Chiral XY chain in the potential 0.6(1 − cos x) + 0.2(1 − cos 2x)

An infinite classical chain has planar spins at angles xᵢ, and H = Σ [W(xᵢ₊₁ − xᵢ) + V(xᵢ)], with W(d) = 1 − cos(d − a) and V(x) = 0.6(1 − cos x) + 0.2(1 − cos 2x). Bound the least energy per site, E₀, over all configurations and mean twists, for a = 50°, 70°, 95°, 115°, 140° and 155°.

Bounds are rounded outwards (lower ones down, upper ones up). Gaps come from the printed bounds.

Give the link from x to y the energy W(y − x) + (V(x) + V(y))/2 + u(y) − u(x). For any bounded u the last two terms telescope, so the cheapest link bounds E₀ from below. The symmetry (x, y) → (−y, −x) allows an odd u, so take u = Σ bₘ sin mx, with m = 1 to n. A linear program chooses the bₘ, and interval arithmetic on a refined grid, with a bound on the curvature between its points, proves each minimum. By periodicity only |y − x − a| ≤ π matters.

For a = 50°, the trial state, from a search of periodic ones, has every x = 0°. It gives E₀ ≤ 0.35722, while states with mean steps of 51.4° and 60° lie 78% and 92% higher (such comparisons use unrounded energies, and omit rivals with periods over 7 sites, which can lie closer or slightly lower). With u = 0 a cheapest link runs from about −19° to 19°, and changes sin x by 0.65, which a chain cannot do on average. Percentages are relative to the upper bound.

n | bₘ | lower bound | gap
0 | – | 0.0968 | 73%
1 | 0.77 | 0.35720 | 0.0056%

For a = 70°, the trial state has every x = 0°. It gives E₀ ≤ 0.65798, while states with mean steps of 51.4° and 60° lie 3.7% and 4.8% higher. With u = 0 a cheapest link runs from about −26° to 26°, and changes sin x by 0.88.

n | bₘ | lower bound | gap
0 | – | 0.186 | 72%
1 | 0.52 | 0.548 | 17%
2 | 0.515, 0.089 | 0.6169 | 6.2%
3 | 0.5278, 0.0974, 0.0530 | 0.65542 | 0.39%
5 | not listed | 0.65786 | 0.018%

For a = 95°, the trial state takes x = 64.7°, 180°, 295.3°, 360° and repeats 360° further on, a mean step of 90°. It gives E₀ ≤ 0.73463, while states with mean steps of 102.9° and 72° lie 2.5% and 6.1% higher. With u = 0 a cheapest link runs from about −37° to 37°, and changes sin x by 1.2.

n | bₘ | lower bound | gap
0 | – | 0.332 | 55%
1 | 0.33 | 0.6905 | 6.0%
2 | 0.310, 0.017 | 0.6998 | 4.7%
3 | 0.2987, 0.0025, 0.0348 | 0.73236 | 0.31%
5 | not listed | 0.73430 | 0.045%

For a = 115°, the trial state takes x = 43.9°, 180°, 316.1° and repeats 360° further on, a mean step of 120°. It gives E₀ ≤ 0.72156, while states with mean steps of 102.9° and 90° lie 5.8% and 13% higher. With u = 0 a cheapest link runs from about −45° to 45°, and changes sin x by 1.4.

n | bₘ | lower bound | gap
0 | – | 0.469 | 35%
1 | 0.17 | 0.6997 | 3.0%
2 | 0.2169, −0.0246 | 0.71634 | 0.72%
3 | 0.1876, −0.0302, 0.0342 | 0.72129 | 0.037%

For a = 140°, the trial state takes x = 0°, 156.3°, 309.5°, 410.5°, 563.7° and repeats 720° further on, a mean step of 144°. It gives E₀ ≤ 0.73944, while states with mean steps of 154.3° and 120° lie 2.7% and 4.1% higher. With u = 0 a cheapest link runs from about 1° to 141°, and changes sin x by 0.61.

n | bₘ | lower bound | gap
0 | – | 0.612 | 17%
1 | 0.1 | 0.639 | 14%
2 | 0.129, −0.085 | 0.7071 | 4.4%
3 | 0.1536, −0.0857, −0.0267 | 0.7226 | 2.3%
5 | not listed | 0.73823 | 0.16%

For a = 155°, the trial state takes x = 0°, 180° and repeats 360° further on, a mean step of 180°. It gives E₀ ≤ 0.69370, while states with mean steps of 154.3° and 144° lie 4.7% and 8.2% higher. With u = 0 a cheapest link runs from about 2° to 159°, and changes sin x by 0.32.

n | bₘ | lower bound | gap
0 | – | 0.6067 | 13%
1 | 0.06 | 0.6156 | 11%
2 | 0.06, −0.12 | 0.6744 | 2.8%
3 | 0.1186, −0.1622, −0.0335 | 0.68923 | 0.64%
5 | not listed | 0.69368 | 0.0029%

The lower bounds took 6 s.